Temple's inequality for a cosine potential between two walls

(a) A particle on 0 < θ < π, with ψ = 0 at both ends, has H = −d²/dθ² + V with V = (1/2) cos 2θ (ħ²/2m = 1). E₀ is its lowest energy. Enclose E₀ from the mean and variance of H in simple states, with a proved bound on the next level.
(b) As in (a), with V = 2 cos 2θ.
(c) As in (a), with V = 4 cos 2θ.

Bounds are rounded outwards (lower ones down, upper ones up), and energy variances are rounded up. Gaps and percentages come from the rounded numbers as printed.

(a) Writing ψ = f(θ) sin θ turns H into −∇² + V on f, where ∇²f = f″ + 2f′ cot θ, with weight sin²θ, and V gains the constant 1. With c = cos θ ∈ [−1, 1] and the constant 1 included, V = c² + 1/2.

Let E₁ be the next level. Without V, level n is n(n + 2). Since
  V − 1/2 = c² ≥ 0
min–max gives E₁ ≥ 3 + 1/2 = 7/2.

If E₁ ≥ ρ, then (H − E₀)(H − ρ) ≥ 0, so a state of mean energy η < ρ and variance σ² gives Temple's bounds η − σ²/(ρ − η) ≤ E₀ ≤ η. Take ρ = 7/2.

For f = 1 − c²/8, (H − 1)f = −c⁴/8 + c²/16 − 1/4. Averaging over the normalized measure, ⟨cⁿ⁺²⟩/⟨cⁿ⟩ = (n + 1)/(n + 4) and odd moments vanish, so ⟨c²⟩ = 1/4, ⟨c⁴⟩ = 1/8, ⟨c⁶⟩ = 5/64 and ⟨c⁸⟩ = 7/128. Then
  ‖f‖² = ⟨c⁴/64 − c²/4 + 1⟩ = 1/512 − 1/16 + 1 = 481/512
  (f, (H − 1)f) = ⟨c⁶/64 − 17c⁴/128 + 3c²/32 − 1/4⟩ = 5/4096 − 17/1024 + 3/128 − 1/4 = −991/4096
  ‖(H − 1)f‖² = ⟨c⁸/64 − c⁶/64 + 17c⁴/256 − c²/32 + 1/16⟩ = 7/8192 − 5/4096 + 17/2048 − 1/128 + 1/16 = 513/8192
so η = 1 + (−991/4096)/(481/512) = 2857/3848 and σ² = (513/8192)/(481/512) − (991/3848)² < 0.000334. Thus E₀ ≥ 2857/3848 − 0.000334/(7/2 − 2857/3848) > 0.742342.

So 0.742342 ≤ E₀ ≤ 0.742464, a gap of 0.0098% of the zero-point energy (1.24). Numerically (uncertified) E₀ ≈ 0.7424288. On the same scale the lower bound misses it by 0.0070%, and the upper by 0.0028%. By Eckart's inequality this state has a squared overlap of at least (ρ − η)/(ρ − E₀) ≥ (10611/3848)/(7/2 − 0.742342) ≥ 0.999955 with the true one.

(b) With c = cos θ ∈ [−1, 1] and the constant 1 included, V = 4c² − 1.

Without V, level n is n(n + 2). Since
  V + 1 = 4c² ≥ 0
min–max gives E₁ ≥ 3 − 1 = 2.

Take ρ = 2.

For f = 1 − 2c²/5, Hf = −8c⁴/5 + 6c²/5 − 1/5. Averaging over the normalized measure, ⟨cⁿ⁺²⟩/⟨cⁿ⟩ = (n + 1)/(n + 4) and odd moments vanish, so ⟨c²⟩ = 1/4, ⟨c⁴⟩ = 1/8, ⟨c⁶⟩ = 5/64 and ⟨c⁸⟩ = 7/128. Then
  ‖f‖² = ⟨4c⁴/25 − 4c²/5 + 1⟩ = 1/50 − 1/5 + 1 = 41/50
  (f, Hf) = ⟨16c⁶/25 − 52c⁴/25 + 32c²/25 − 1/5⟩ = 1/20 − 13/50 + 8/25 − 1/5 = −9/100
  ‖Hf‖² = ⟨64c⁸/25 − 96c⁶/25 + 52c⁴/25 − 12c²/25 + 1/25⟩ = 7/50 − 3/10 + 13/50 − 3/25 + 1/25 = 1/50
so η = (−9/100)/(41/50) = −9/82 and σ² = (1/50)/(41/50) − (9/82)² = 83/6724. Thus E₀ ≥ −9/82 − (83/6724)/(2 + 9/82) = −20/173 > −0.11561.

So −0.11561 ≤ E₀ ≤ −0.10975, a gap of 0.31% of the zero-point energy (1.89). Numerically (uncertified) E₀ ≈ −0.110249. On the same scale the lower bound misses it by 0.28%, and the upper by 0.026%. By Eckart's inequality this state has a squared overlap of at least (ρ − η)/(ρ − E₀) ≥ (173/82)/(2 + 0.11561) ≥ 0.9972 with the true one.

(c) With c = cos θ ∈ [−1, 1] and the constant 1 included, V = 8c² − 3.

Without V, level n is n(n + 2). Since
  V + 3 = 8c² ≥ 0
min–max gives E₁ ≥ 3 − 3 = 0.

Take ρ = 0.

For f = 1 − 2c²/3, (H + 1)f = −16c⁴/3 + 4c² − 2/3. Averaging over the normalized measure, ⟨cⁿ⁺²⟩/⟨cⁿ⟩ = (n + 1)/(n + 4) and odd moments vanish, so ⟨c²⟩ = 1/4, ⟨c⁴⟩ = 1/8, ⟨c⁶⟩ = 5/64 and ⟨c⁸⟩ = 7/128. Then
  ‖f‖² = ⟨4c⁴/9 − 4c²/3 + 1⟩ = 1/18 − 1/3 + 1 = 13/18
  (f, (H + 1)f) = ⟨32c⁶/9 − 8c⁴ + 40c²/9 − 2/3⟩ = 5/18 − 1 + 10/9 − 2/3 = −5/18
  ‖(H + 1)f‖² = ⟨256c⁸/9 − 128c⁶/3 + 208c⁴/9 − 16c²/3 + 4/9⟩ = 14/9 − 10/3 + 26/9 − 4/3 + 4/9 = 2/9
so η = −1 + (−5/18)/(13/18) = −18/13 and σ² = (2/9)/(13/18) − (5/13)² = 27/169. Thus E₀ ≥ −18/13 − (27/169)/(18/13) = −3/2 = −1.5.

For f = 1 − 4c²/5 + c⁴/5, (H + 1)f = 8c⁶/5 − 2c⁴ + 4c²/5 − 2/5. With ⟨c¹⁰⟩ = 21/512 and ⟨c¹²⟩ = 33/1024 as well,
  ‖f‖² = ⟨c⁸/25 − 8c⁶/25 + 26c⁴/25 − 8c²/5 + 1⟩ = 7/3200 − 1/40 + 13/100 − 2/5 + 1 = 2263/3200
  (f, (H + 1)f) = ⟨8c¹⁰/25 − 42c⁸/25 + 84c⁶/25 − 68c⁴/25 + 28c²/25 − 2/5⟩ = 21/1600 − 147/1600 + 21/80 − 17/50 + 7/25 − 2/5 = −221/800
  ‖(H + 1)f‖² = ⟨64c¹²/25 − 32c¹⁰/5 + 164c⁸/25 − 112c⁶/25 + 56c⁴/25 − 16c²/25 + 4/25⟩ = 33/400 − 21/80 + 287/800 − 7/20 + 7/25 − 4/25 + 4/25 = 87/800
so η = −1 + (−221/800)/(2263/3200) = −3147/2263 and σ² = (87/800)/(2263/3200) − (884/2263)² < 0.00119. Thus E₀ ≥ −3147/2263 − 0.00119/(3147/2263) > −1.39149.

So −1.39149 ≤ E₀ ≤ −1.39063, a gap of 0.033% of the zero-point energy (2.61). Numerically (uncertified) E₀ ≈ −1.390677. On the same scale the lower bounds −1.50000 and −1.39149 miss it by 4.2% and 0.031%, and the upper bounds −1.38461 and −1.39063 by 0.23% and 0.0018%. By Eckart's inequality the last state has a squared overlap of at least (ρ − η)/(ρ − E₀) ≥ (3147/2263)/(1.39149) ≥ 0.99938 with the true one.